Bosons with frustrated hopping on the hyperkagome lattice at filling 1/2

Each site of the infinite hyperkagome lattice (corner-sharing triangles in three dimensions) holds any number of bosons, n = b†b. A site has 4 neighbours.
H = Σ_⟨ij⟩ K_ij + Σ u_i, with K_ij = b_i†b_j + h.c. and u = (3/2)n(n − 1).
Bound e, the lowest energy per site at mean density ⟨n⟩ = 1/2.

Bounds and percentage ranges are rounded outwards (lower ends down, upper ends up). Gaps and other percentages come from the printed numbers.

Anderson's bound writes H as a sum of overlapping cluster Hamiltonians h, each at least its lowest level. A chemical potential handles the density: replacing u by v = u + 3n shifts e by 1.5. Each h conserves N = Σ n, so small N can be diagonalized (levels at or near the minimum are rounded down, to certified floors). For the tail of large N, h is bounded by a sum of one-site floors, since ±K_ij ≤ n_i + n_j.
A bond has h = K₁₂ + ¼(v₁ + v₂). On |0, 2⟩, |1, 1⟩, |2, 0⟩ it is [9/4, √2, 0; √2, 3/2, √2; 0, √2, 9/4]. For N = 0…2 the lowest levels are 0, −0.2501, −0.16. For whole n the floor is 0.375n² − 0.625n ≥ 0.6n − 0.95 on each end, so h ≥ 0.6N − 1.9, which is at least −0.1 from N = 3 on. So e ≥ −1.5 + 2 × (−0.2501) ≥ −2.001.

For the star of bonds around a site, let h be 0.55u + 1.52n at the centre, plus the mean of 0.45u + 1.5n + 2K over its 4 neighbours. For N = 0…5 the lowest levels are 0, −0.205, −0.2981, −0.2981, −0.212, −0.041, and none is below 0.212 from there to N = 8. For whole n the floor is 0.825n² − 1.305n ≥ 0.3n − 0.78 on the centre and 0.16875n² − 0.29375n ≥ 0.3n − 0.5125 on each of 4 tips, so h ≥ 0.3N − 2.83, which is at least −0.13 from N = 9 on. The stars add up to H with u replaced by u + 3.02n, so e ≥ −1.51 − 0.2981 ≥ −1.809.

Trial states bound e from above. The best Gutzwiller product of one-site states that was found has probabilities P(0), P(1), … ≈ 0.547, 0.407, 0.044, 0.002, <0.001, … with |⟨b⟩| = 0.68; its phases are optimized over a 6-site cell. From its unrounded amplitudes, on-site energy 0.1459 and hopping −0.9137 give e ≤ −0.767. Products of clusters of 2 sites, holding 1/4 of the bonds, give −0.772. Those of 3 sites, holding 1/2 of the bonds, give −0.779.

In the table, a cluster's bonds first have equal weights within a class, each with its share of its ends. Then each u, n and bond gets its own weight. The chemical potential is optimized for every entry. Sectors up to the listed N are certified one by one. A star's rim is the bonds among its tips. Gaps from the reweighted bounds to −0.779 are relative to T = 0.912, the size of the hopping energy in the cluster product.
clusters | sites | N ≤ | states in the largest sector | e ≥ (equal) | e ≥ (reweighted) | gap | seconds
bonds | 2 | 24 | 25 | −2.001 | −2.001 | 134% | 0.09
pairs of adjacent bonds | 3 | 5 | 21 | −1.863 | −1.862 | 119% | 0.06
triangles | 3 | 10 | 66 | −0.880 | −0.880 | 11% | 0.1
stars | 5 | 8 | 495 | −1.809 | −1.809 | 113% | 0.4
stars with their rims | 5 | 15 | 3876 | −0.880 | −0.860 | 8.9% | 32

Once averaged over the lattice's symmetries, a state has the same ⟨n⟩, ⟨u⟩ and ⟨K⟩ throughout each class, and reweighting exploits that. The optimum of the equally weighted stars with their rims has these uncertified averages:
part | averages | its best share of the class's u or K
α: 1 site of degree 4 | ⟨n⟩ = 0.42, ⟨u⟩ = 0.00 | 0.32
β: 4 sites of degree 2 | ⟨n⟩ = 0.54, ⟨u⟩ = 0.13 | 0.68
4 bonds α–β | ⟨K⟩ = −0.26 | 0.69
2 bonds β–β | ⟨K⟩ = −0.92 | 0.31
After reweighting, ⟨u⟩ = 0.09 on sites and ⟨K⟩ = −0.47 on bonds. Leaving the weights of n, of u or of the bonds unoptimized gives −0.862, −0.860 or −0.865. With all weights free, also making equivalent sites agree on every P(n) up to n = 4 gives −0.859. At the reweighted optimum (−0.860) the 5-site cluster has N = 2 and 3 with weights 0.50 and 0.50, and P(n) ≈ 0.528, 0.445, 0.025, 0.002, <0.001, … on a site of degree 4, against 0.543, 0.415, 0.041, 0.001, <0.001, … in the cluster product. Thus −0.859 ≤ e ≤ −0.779, and the Gutzwiller bound is too high by 1.3% to 11% of T.

With the hopping scaled by s, using reweighted stars with their rims:
s | e ≥ | Gutzwiller e ≤ | its largest |⟨b⟩|
1/4 | −0.185 | −0.146 | 0.58
1/2 | −0.397 | −0.332 | 0.63
3/4 | −0.625 | −0.543 | 0.66
5/4 | −1.099 | −0.999 | 0.68
3/2 | −1.412 (limited by the tail) | −1.235 | 0.69
2 | −2.313 (limited by the tail) | −1.715 | 0.70
As e is concave in s, the true hopping energy at s = 1 is at least (−1.412 + 0.779)/0.5 = −1.266 and at most (−0.779 + 0.185)/0.75 = −0.792.